The best order of 5 unequal ions in a linear harmonic trap

5 classical particles move on the x axis: 2 of kind A (charge q = 1, trap energy 0.5x²), 1 of kind B (charge q = 3, trap energy 0.5x²), 1 of kind C (charge q = 6, trap energy 0.5x²) and 1 of kind D (charge q = 9, trap energy 0.5x²). A pair at distance r adds qq′/r. Find the order in the ground state, and enclose its energy E₀.

Bounds, including the cost of other orders, are rounded outwards (lower ones down, upper ones up), and the closest rival's energy down and its slack up. Percentages come from the printed bounds.

Clusters first. Write each trap energy as kx²/2. The k total 5, so Lagrange's identity bounds the trap energy below by Σ_pairs kk′r²/10, and each pair can be minimized alone.
pair | number | energy | best r | minimum
AA | 1 | (1/10)r² + 1/r | 1.71 | 0.8772
AB | 2 | (1/10)r² + 3/r | 2.466 | 1.8247
AC | 2 | (1/10)r² + 6/r | 3.107 | 2.8965
AD | 2 | (1/10)r² + 9/r | 3.557 | 3.7954
BC | 1 | (1/10)r² + 18/r | 4.481 | 6.0249
BD | 1 | (1/10)r² + 27/r | 5.13 | 7.8948
CD | 1 | (1/10)r² + 54/r | 6.463 | 12.5323
So E₀ ≥ 44.36. The sum of a triple's three such pair energies has the minimum (certified as below) AAB 4.8352 (×1), AAC 6.9804 (×1), AAD 8.7791 (×1), BAC 10.8699 (×2), BAD 13.5973 (×2), CAD 19.2283 (×2), CBD 27.4955 (×1). Each pair lies in 3 triples, and dividing the total by 3 gives E₀ ≥ 45.16. The 5 clusters of 4, divided by 3, give 46.51.

In a fixed order each pair energy is convex in x′ − x, so it lies above its tangent at trial positions, a constant force qq′/r². The particles then decouple. With G the net force on one from the others, minimizing kx²/2 − Gx gives E ≥ E_trial − Σ (kx − G)²/(2k) for that whole order. Take CBAAD at −3.89, −1.14, 0.16, 1.04, 3.83. For each later particle, a row gives the distance, the pair energy and the force on that particle.
C₁ | 2.75, 6.5455, 2.38 | 4.05, 1.4815, 0.366 | 4.93, 1.217, 0.247 | 7.72, 6.9948, 0.906
B₂ | 1.3, 2.3077, 1.775 | 2.18, 1.3761, 0.631 | 4.97, 5.4326, 1.093
A₃ | 0.88, 1.1364, 1.291 | 3.67, 2.4523, 0.668
A₄ | 2.79, 3.2258, 1.156
particle | G | kx | slack
C₁ | −3.899 | −3.89 | 4.1×10⁻⁵
B₂ | −1.119 | −1.14 | 0.00022
A₃ | 0.182 | 0.16 | 0.00024
A₄ | 1.013 | 1.04 | 0.00036
D₅ | 3.823 | 3.83 | 2.5×10⁻⁵
The rows' pair energies sum to 16.2388 + 9.1164 + 3.5887 + 3.2258, and the trap adds 16.1039. The minimum for CBAAD is therefore in [48.2727, 48.2737].

trial for CBAAD | lower | upper | gap/E₀
equal spacing 1.9 from −3.8, matched to the equilibrium | 28 | 52 | 50%
equilibrium rounded to 0.1 | 48.15 | 48.30 | 0.31%
equilibrium rounded to 0.01 | 48.27275 | 48.27362 | 0.0018%
equilibrium rounded to 0.001 | 48.2734871 | 48.2734896 | 5.2×10⁻⁶%
Measured from the final upper bound, the cluster bounds leave 8.1%, 6.4% and 3.7%.

The closest rival, CAABD, taken at −3.53, −1.21, −0.35, 0.91, 4.18, has the unbalanced forces 0.0004, −0.005, −0.033, 0.035, 0.002, so it can't go below its energy less its slack, 48.577 − 0.002 = 48.575. Certifying all 30 orders (up to reflection) at their equilibria, in interval arithmetic, took 0.07 s. The table has the lowest 14 and the highest two.
rank | order | spacings | E, at least
1 | CBAAD | 2.75, 1.30, 0.87, 2.79 | 48.2734891
2 | CAABD | 2.32, 0.86, 1.27, 3.27 | 48.577
3 | CABAD | 2.34, 1.24, 1.27, 2.82 | 48.849
4 | BCAAD | 2.39, 1.74, 0.89, 2.85 | 51.83
5 | BAACD | 1.62, 0.83, 1.58, 3.83 | 53.52
6 | BACAD | 1.65, 1.52, 1.66, 2.94 | 53.63
7 | ACABD | 1.41, 1.80, 1.33, 3.27 | 54.52
8 | BDAAC | 2.70, 2.02, 0.89, 2.40 | 54.91
9 | ACBAD | 1.39, 2.28, 1.24, 2.85 | 55.18
10 | BAADC | 1.64, 0.84, 1.89, 3.64 | 56.39
11 | ABACD | 1.11, 1.32, 1.63, 3.81 | 56.45
12 | ADABC | 1.62, 2.15, 1.38, 2.74 | 56.64
13 | ABCAD | 1.08, 2.11, 1.64, 2.93 | 56.96
14 | BADAC | 1.69, 1.79, 1.90, 2.50 | 57.08
29 | ABCDA | 1.04, 2.04, 3.21, 1.53 | 67.17
30 | ABDCA | 1.03, 2.36, 3.12, 1.30 | 68.59
The first equilibrium's energy is at most 48.2734892. So 48.2734891 ≤ E₀ ≤ 48.2734892, and the ground state is CBAAD. Any inequivalent order costs at least 0.30 more, about 0.62% of E₀.